Relaxation rate of a birth–death process with stimulated and spontaneous emission

A count n = 0, 1, 2, … rises by one at rate b(n) = 3n/(n + 5) + 4(n + 1) (saturating self-activation + stimulated and spontaneous emission) and falls by one at rate d(n) = 6n + 0.02n(n − 1)(n − 2) (decay + three-body loss). Bound the generator's gap Δ, with no cut-off on n.

Bounds are rounded outwards (lower ones down, upper ones up), and the constant B in Hardy's inequality is rounded up. Percentages come from the printed bounds.

For any observable f, the differences f(n+1) − f(n) decay under a tridiagonal matrix whose row n is −d(n), a(n) = b(n) + d(n+1), −b(n+1). Constants drop out, so its lowest level is Δ. A positive trial vector with successive ratios v(n) gives Chen's Barta-type bound Δ ≥ inf κ(n), κ = a(n) − d(n)/v(n−1) − b(n+1)v(n).
With v = 1, κ = (3n⁴ + 30n³ + 157n² + 1010n + 2250)/[50(n + 5)(n + 6)], and runs 1.5, 23/14, 1.85, 2.15, 2.55, 3.06, …. Its least value is at n = 0, so Δ ≥ 3/2.

From π(n+1)/π(n) = b(n)/d(n+1), the equilibrium π runs 0.319, 0.212, 0.150, 0.107, 0.075, 0.051, 0.034, 0.022, 0.013, 0.0079, 0.0045, 0.0024, …, with median 1. Hardy's inequality gives Δ ≥ 1/(4B), where B is the largest product of a tail's probability and the resistance Σ1/(πb) between it and the median. From the unrounded π, the largest on each side are 1/b(0) = 1/4 for n = 0 and 0.2118 × 1.618 for n ≥ 4. So Δ ≥ 1/(4 × 0.343) ≥ 0.728.

To force κ ≥ x, take p(n) = b(n+1)v(n) from the pivots p(n) = a(n) − x − b(n)d(n)/p(n−1). Long values of b, d and a are shown to five digits, but used unrounded:
n | b | d | a | p at x = 2.37, rounded down | at 2.38, up
0 | 4 | 0 | 10 | 7.63 | 7.62
1 | 8.5 | 6 | 20.5 | 11.44 | 11.43
2 | 90/7 | 12 | 5421/175 | 15.12 | 15.1
3 | 17.125 | 18.12 | 41.605 | 18.71 | 18.68
4 | 64/3 | 24.48 | 788/15 | 22.25 | 22.2
5 | 25.5 | 31.2 | 63.9 | 25.77 | 25.69
6 | 326/11 | 38.4 | 4171/55 | 29.3 | 29.16
7 | 33.75 | 46.2 | 88.47 | 32.88 | 32.62
8 | 492/13 | 54.72 | 101.93 | 36.57 | 36.06
9 | 587/14 | 64.08 | 8143/70 | 40.48 | 39.44
10 | 46 | 74.4 | 131.8 | 44.88 | 42.65
11 | 50.0625 | 85.8 | 148.4625 | 50.38 | 45.38
12 | 920/17 | 98.4 | 166.44 | 58.36 | 46.72
13 | 349/6 | 112.32 | 185.85 | – | 43.63
14 | 1182/19 | 127.68 | 19647/95 | – | 22.38
15 | 66.25 | 144.6 | 229.45 | – | −200.9
As p(12) ≥ b(13), continue with v = 1. Then κ(13 + j) − 2.37 ≥ (6j⁴ + 372j³ + 8501j² + 84563j + 305958)/[100(j + 18)(j + 19)] ≥ 0, so Δ ≥ 2.37. The pivot −200.9 shows that a finite block has a level at or below 2.38, so Δ ≤ 2.38.

The same two tests, with x optimized:
pivots kept | tail v | Δ ≥ | Δ ≤ | width over the best upper bound | seconds
3 | 1 | 1.68 | 4.80 | 131% | 0.1
6 | 1 | 2.05 | 3.02 | 41% | 0.1
9 | 1 | 2.303 | 2.53 | 9.6% | 0.1
11 | 1 | 2.357 | 2.421 | 2.7% | 0.2
14 | 1 | 2.3745 | 2.3807 | 0.26% | 0.2
17 | 1 | 2.37590 | 2.37625 | 0.015% | 0.2
20 | 1 | 2.37596 | 2.37598 | <0.001% | 0.2

So 2.37596 ≤ Δ ≤ 2.37598, a width of under 0.001% of the upper bound. Hardy reaches 31% of that bound, and v = 1 reaches 63%. The test function n has ⟨b⟩/Var n ≈ 12.77/5.055, about 1.06 times that bound (uncertified).